Testing six moments of two qubits

X, Y, Z are Pauli matrices. Does any state have these means?
  (a) ⟨X₁⟩ = 0.8, ⟨Z₁⟩ = 0, ⟨X₁X₂⟩ = 1, ⟨Y₁Y₂⟩ = −0.5, ⟨Z₁X₂⟩ = 0, ⟨Z₁Z₂⟩ = 0.7
  (b) ⟨X₁⟩ = −0.8, ⟨Z₁⟩ = 0.6, ⟨X₁X₂⟩ = −0.8, ⟨Y₁Y₂⟩ = −0.2, ⟨Z₁X₂⟩ = 0.6, ⟨Z₁Z₂⟩ = 0
  (c) ⟨X₁⟩ = 0.8, ⟨Z₁⟩ = 0, ⟨X₁X₂⟩ = 1, ⟨Y₁Y₂⟩ = 0.6, ⟨Z₁X₂⟩ = 0, ⟨Z₁Z₂⟩ = −0.6
  (d) ⟨X₁⟩ = 0.6, ⟨Z₁⟩ = −0.6, ⟨X₁X₂⟩ = −0.8, ⟨Y₁Y₂⟩ = 0, ⟨Z₁X₂⟩ = 0.6, ⟨Z₁Z₂⟩ = 0

(a) For A = x₁·X₂ + x₂·Z₂ + x₃·X₁Z₂ + x₄·iY₁Z₂ + x₅·iZ₁Y₂ with real x, every state has ⟨A†A⟩ = xᵀMx ≥ 0. Here Mᵢⱼ is the real part of ⟨Oᵢ†Oⱼ⟩, for the operators O in A:
  M₁₁ = 1; M₁₂ = 0; M₁₃ = 0; M₁₄ = ⟨Y₁Y₂⟩; M₁₅ = −⟨Z₁Z₂⟩
  M₂₂ = 1; M₂₃ = ⟨X₁⟩; M₂₄ = 0; M₂₅ = ⟨Z₁X₂⟩
  M₃₃ = 1; M₃₄ = −⟨Z₁⟩; M₃₅ = 0
  M₄₄ = 1; M₄₅ = ⟨X₁X₂⟩
  M₅₅ = 1
With the given numbers, M = [[1, 0, 0, −0.5, −0.7], [0, 1, 0.8, 0, 0], [0, 0.8, 1, 0, 0], [−0.5, 0, 0, 1, 1], [−0.7, 0, 0, 1, 1]]. No principal 2 × 2 minor is negative. Completing squares,
  10xᵀMx = (2/5)(5x₂ + 4x₃)² + (18/5)x₃² + (5/2)(−x₁ + 2x₄ + 2x₅)² + (1/30)(15x₁ − 4x₅)² − (8/15)x₅².

The squared forms are independent, so a negative coefficient makes xᵀMx negative for some x, and no state has these means. For example, A = X₂ − 3iY₁Z₂ + 3iZ₁Y₂ demands 19 − 6⟨Y₁Y₂⟩ − 6⟨Z₁Z₂⟩ − 18⟨X₁X₂⟩ ≥ 0, but 19 − 6·(−0.5) − 6·0.7 − 18 = −0.2.

(b) With the given numbers, M = [[1, 0, 0, −0.2, 0], [0, 1, −0.8, 0, 0.6], [0, −0.8, 1, −0.6, 0], [−0.2, 0, −0.6, 1, −0.8], [0, 0.6, 0, −0.8, 1]]. Completing squares,
  5xᵀMx = (1/5)(5x₁ − x₄)² + (1/5)(5x₂ − 4x₃ + 3x₅)² + (1/5)(3x₃ − 5x₄ + 4x₅)² − (1/5)x₄².

No state has these means: A = X₂ + 2X₁Z₂ + 4iY₁Z₂ + 3iZ₁Y₂ demands 30 + 8⟨Y₁Y₂⟩ − 6⟨Z₁Z₂⟩ − 16⟨Z₁⟩ + 24⟨X₁X₂⟩ ≥ 0, but 30 + 8·(−0.2) − 16·0.6 + 24·(−0.8) = −0.4.

(c) With the given numbers, M = [[1, 0, 0, 0.6, 0.6], [0, 1, 0.8, 0, 0], [0, 0.8, 1, 0, 0], [0.6, 0, 0, 1, 1], [0.6, 0, 0, 1, 1]]. Completing squares,
  5xᵀMx = (1/5)(5x₂ + 4x₃)² + (9/5)x₃² + (1/5)(5x₁ + 3x₄ + 3x₅)² + (16/5)(x₄ + x₅)².

No square has a negative coefficient, which proves nothing by itself. But the means are those of |↑↑⟩ + 2|↑↓⟩ + 2|↓↑⟩ + |↓↓⟩ (with Z = 1 on ↑), of squared norm 10.

(d) With the given numbers, M = [[1, 0, 0, 0, 0], [0, 1, 0.6, 0, 0.6], [0, 0.6, 1, 0.6, 0], [0, 0, 0.6, 1, −0.8], [0, 0.6, 0, −0.8, 1]]. Completing squares,
  5xᵀMx = 5x₁² + (1/5)(5x₂ + 3x₃ + 3x₅)² + (1/5)(3x₃ + 5x₄ − 4x₅)² + (1/35)(7x₃ + 3x₅)² − (9/35)x₅².

No state has these means: A = Z₂ + X₁Z₂ − 3iY₁Z₂ − 3iZ₁Y₂ demands 20 + 2⟨X₁⟩ − 6⟨Z₁X₂⟩ + 6⟨Z₁⟩ + 18⟨X₁X₂⟩ ≥ 0, but 20 + 2·0.6 − 6·0.6 + 6·(−0.6) + 18·(−0.8) = −0.4.